Boundary terms in a cluster bound for the site-dependent Hubbard model on a chain with triangles, pentagons and four sites per cell at n = 1

Spin-½ electrons move on an infinite one-dimensional lattice with sites A, B, C and D in each cell. Each cell's bonds, with the far end's cell offset in brackets, are of four types:
  α: A–B
  β: B–C, B–D, B–C(1), B–D(1)
  γ: C–D
  δ: A–A(1)
Coordination numbers are 3 for A, C and D, and 5 for B.

  H = −Σ_bonds t T_ij + Σ_sites U d_i,

with T_ij = Σ_σ (c†_iσ c_jσ + h.c.), n_i = n_i↑ + n_i↓ and d_i = n_i↑ n_i↓. Here t = 1; U = 0 on A; U = 4 on B, C and D. There is n = 1 electron per site, and e is the ground-state energy per site.

Take the clusters I = A0 B0 C0 D0 and II = A0 B0 A1 C1, with sites numbered 1 to 4 in that order. Sites are named by position, so B1 is site B of cell 1. Which equalities between the means of equivalent operators raise their lower bound on e most, starting from equal weights?

Bounds are rounded outwards (lower ones down, upper ones up). Gaps and percentages come from the printed numbers.

Averaging a ground state over the lattice's symmetries keeps its energy and gives equivalent terms equal means. The equivalent sites are C ~ D. So if a cluster operator h has the same total coefficient, for each type of term, as one cell of H − μ Σ n_i, then 4e − 4μ = ⟨h⟩, which is at least the lowest level λ of h over all sectors of particle number and Sᶻ. Each bound has its own best μ, and a cluster's means refer to a mixture of the lowest states of h with the right density. Cluster I has the bonds α 12, β 23 24, γ 34. Cluster II has the bonds α 12, β 24, δ 13. Equal weights on all their symmetric copies give
  h on I = −(1/3) T_12 − (T_23 + T_24 + T_34) + (4/3) d_2 + 2(d_3 + d_4) − μ[0.2 n_1 + (1/3) n_2 + 0.5(n_3 + n_4)],
  h on II = −(2/3) T_12 − 2 T_24 − T_13 + (8/3) d_2 + 4 d_4 − μ[0.4(n_1 + n_3) + (2/3) n_2 + n_4],
and, adding the two λ, e ≥ −1.9681 at μ ≈ 2.45. The largest sector has 36 states. Some of the means that should agree are (uncertified)
  d_2 in I 0.084, d_2 in II 0.155;
  d_3 in I 0.085, d_4 in II 0.166;
  T_12 in I 0.820, T_12 in II 0.441;
  T_23 in I 1.177, T_24 in II 1.800;
  n_1 in I 1.871, n_1 in II 1.228, n_3 in II 1.262;
  n_2 in I 0.669, n_2 in II 0.986;
  n_3 in I 0.730, n_4 in II 1.020.

Upper bounds come from trial states. Uncorrelated sites, filled at random so as to minimize just the on-site terms, have energy 0. A Hartree–Fock state (local spins up to 0.17, hardly any net spin) gives e ≤ −1.0695. Matrix-product states of bond dimension 16, 40 and 100 give e ≤ −1.1612, −1.1891 and −1.1909. A gap is the distance from a lower bound to −1.1909, relative to the energy 1.1909 gained over the uncorrelated sites.

If operators F and G are equivalent in the lattice, a multiple of F − G may be added to h, and the best one forces ⟨F⟩ = ⟨G⟩. Below, operators are averaged over the permutations generated by (3 4) in I. We write X_ij = Σ_σ (c†_iσ c_jσ + h.c.) n_i,−σ and Y_ij = Σ_σ (c†_iσ c_jσ + h.c.)(n_i,−σ − n_j,−σ)². For the five types of operator whose means disagree most, among simple ones on up to three orbitals, imposing just the most violated relation gives
  Y_24 in II − Y_23 in I, with mean 1.074: e ≥ −1.7893;
  n_1 in I − n_1 in II, with mean 0.643: e ≥ −1.9068;
  T_24 in II − T_23 in I, with mean 0.623: e ≥ −1.8640;
  X_42 in II − X_32 in I, with mean 0.556: e ≥ −1.8769;
  X_24 in II − X_23 in I, with mean 0.513: e ≥ −1.9001.
Each step below makes such trials and keeps the best, reoptimizing all coefficients. An arrow is a translation, and ~ another symmetry.
step | F | G | their sites | ⟨F⟩, ⟨G⟩ before | both after | lower bound | its rise as a share of the starting gap
1 | Y_24 in II | Y_23 in I | B0 C1 ~ B0 C0 | 1.753, 0.679 | 0.891 | −1.7893 | 23%
2 | n_1 T_23 in I | n_1 T_24 in II | A0 B0 C0 ~ A0 B0 C1 | 2.625, 1.428 | 1.889 | −1.7160 | 9.4%
3 | n_2 n_4 in II | n_2 n_3 in I | B0 C1 ~ B0 C0 | 0.842, 0.320 | 0.476 | −1.6807 | 4.5%
4 | T_14 in II | T_13 in I | A0 C1 ~ A0 C0 | 0.057, −0.527 | 0.020 | −1.6432 | 4.8%
5 | n_4 T_12 in II | n_3 T_12 in I | C1 A0 B0 ~ C0 A0 B0 | 0.906, 0.139 | 0.729 | −1.6228 | 2.6%
6 | n_1 in I | n_3 in II | A0 → A1 | 1.731, 1.492 | 1.620 | −1.6166 | 0.8%
7 | Y_34 in II | Y_13 in I | A1 C1 → A0 C0 | −0.053, −0.253 | −0.175 | −1.6111 | 0.7%
8 | X_31 in I | X_43 in II | C0 A0 → C1 A1 | −0.003, −0.167 | −0.063 | −1.6074 | 0.5%
9 | n_1 in I | n_1 in II | A0 → A0 | 1.569, 1.455 | 1.561 | −1.6048 | 0.3%

At step 4 the largest mismatch, 0.910 between n_3 T_14 in II and n_1 T_34 in II, would have gained 0.0190, against 0.0375 for the one kept. Steps 1, 2, 3, 4, 5, 7 and 8 bring in operators that h did not contain. Rounded to three decimals, the final certificate, at μ = 1.917, adds to h
  0.881(Y_24 in II − Y_23 in I) − 0.016(n_1 T_23 in I − n_1 T_24 in II) + 0.736(n_2 n_4 in II − n_2 n_3 in I) + 0.56(T_14 in II − T_13 in I) + 0.264(n_4 T_12 in II − n_3 T_12 in I) + 0.106(n_1 in I − n_3 in II) + 0.205(Y_34 in II − Y_13 in I) + 0.169(X_31 in I − X_43 in II) + 0.206(n_1 in I − n_1 in II).
With 0, 1, 2, … electrons the lowest levels are about 0.00, −2.95, −6.36, −6.416, −6.416, −6.414, −5.20, −4.17, −2.87 on I; 0.00, −3.62, −5.62, −7.623, −7.672, −7.673, −7.673, −5.73, −0.47 on II. The proved minima give e ≥ [−6.4157 − 7.6731 + 1.917 × 4]/4 = −1.6052. A separate certificate, not shown, has less rounded coefficients, and its own minima over all particle numbers give −1.6048.

Optimizing the weights of H's terms imposes 8 relations and gives −1.5857. Whole families, with S_i the spin at i, P_ij = c†_i↑ c†_i↓ c_j↓ c_j↑ + h.c., S_ij = ½ c†_i σ c_j + h.c. (σ being the Pauli matrices) and R_kij = c†_k↑ c†_k↓ (c_i↓ c_j↑ + c_j↓ c_i↑) + h.c., add to that:
family | more relations | lower bound | share of that gap closed
+ X_ij | 9 | −1.5468 | 10%
+ T_ij | 2 | −1.5475 | 10%
+ Y_ij | 4 | −1.5530 | 8.3%
+ n_k T_ij | 4 | −1.5649 | 5.3%
+ S_k·S_ij | 4 | −1.5689 | 4.3%
+ d_k T_ij | 4 | −1.5759 | 2.5%
+ n_k S_i·S_j | 4 | −1.5766 | 2.3%
+ R_kij | 4 | −1.5799 | 1.5%
+ d_k S_i·S_j | 4 | −1.5824 | 0.8%
+ S_i·S_j | 4 | −1.5831 | 0.7%
+ n_i d_j | 9 | −1.5841 | 0.4%
+ d_i d_j | 4 | −1.5852 | 0.1%
+ n_i n_j | 4 | −1.5853 | 0.1%
+ the families on up to two orbitals together | 42 | −1.5325 | 13%
+ the families on up to three orbitals together | 67 | −1.5306 | 14%
The first eight families' largest mismatches at the optimized weights are X_14 in II −0.025 against X_13 in I −0.441; T_14 in II −0.048 against T_13 in I −0.483; Y_34 in II 0.047 against Y_13 in I −0.355; n_2 T_14 in II −0.289 against n_2 T_13 in I −0.663; S_3·S_12 in I 0.107 against S_4·S_12 in II −0.026; d_1 T_23 in I 0.899 against d_1 T_24 in II 0.761; n_1 S_2·S_4 in II −0.189 against n_1 S_2·S_3 in I −0.287; R_412 in II 0.052 against R_312 in I −0.079.
The families P_ij, d_i and n_k n_i n_j, with seven relations in all, gain next to nothing alone and have no row. The last row took 1 s from a warm start, and the nine chosen relations reach 83% of its gain over their starting point.

The gap 0.3397 of the best bound splits among the terms of H by the difference of their uncertified means:
term | coefficient per site | mean in the bound | in the best trial state | part of the gap
d_i on B | 1 | 0.108 | 0.110 | 0.002
d_i on C and D | 2 | 0.064 | 0.065 | 0.002
T_ij on α bonds | −0.25 | 0.832 | 1.046 | −0.054
T_ij on β bonds | −1 | 1.198 | 0.697 | 0.501
T_ij on γ bonds | −0.25 | 1.267 | 1.343 | −0.019
T_ij on δ bonds | −0.25 | 0.180 | 0.546 | −0.092

Result: −1.5306 ≤ e ≤ −1.1909, a gap of 29%. The lower bound comes from adding the families on up to three orbitals together, by a separate certificate that is not shown. The best mean-field energy found, −1.0695, is too high by 0.1214 to 0.4611.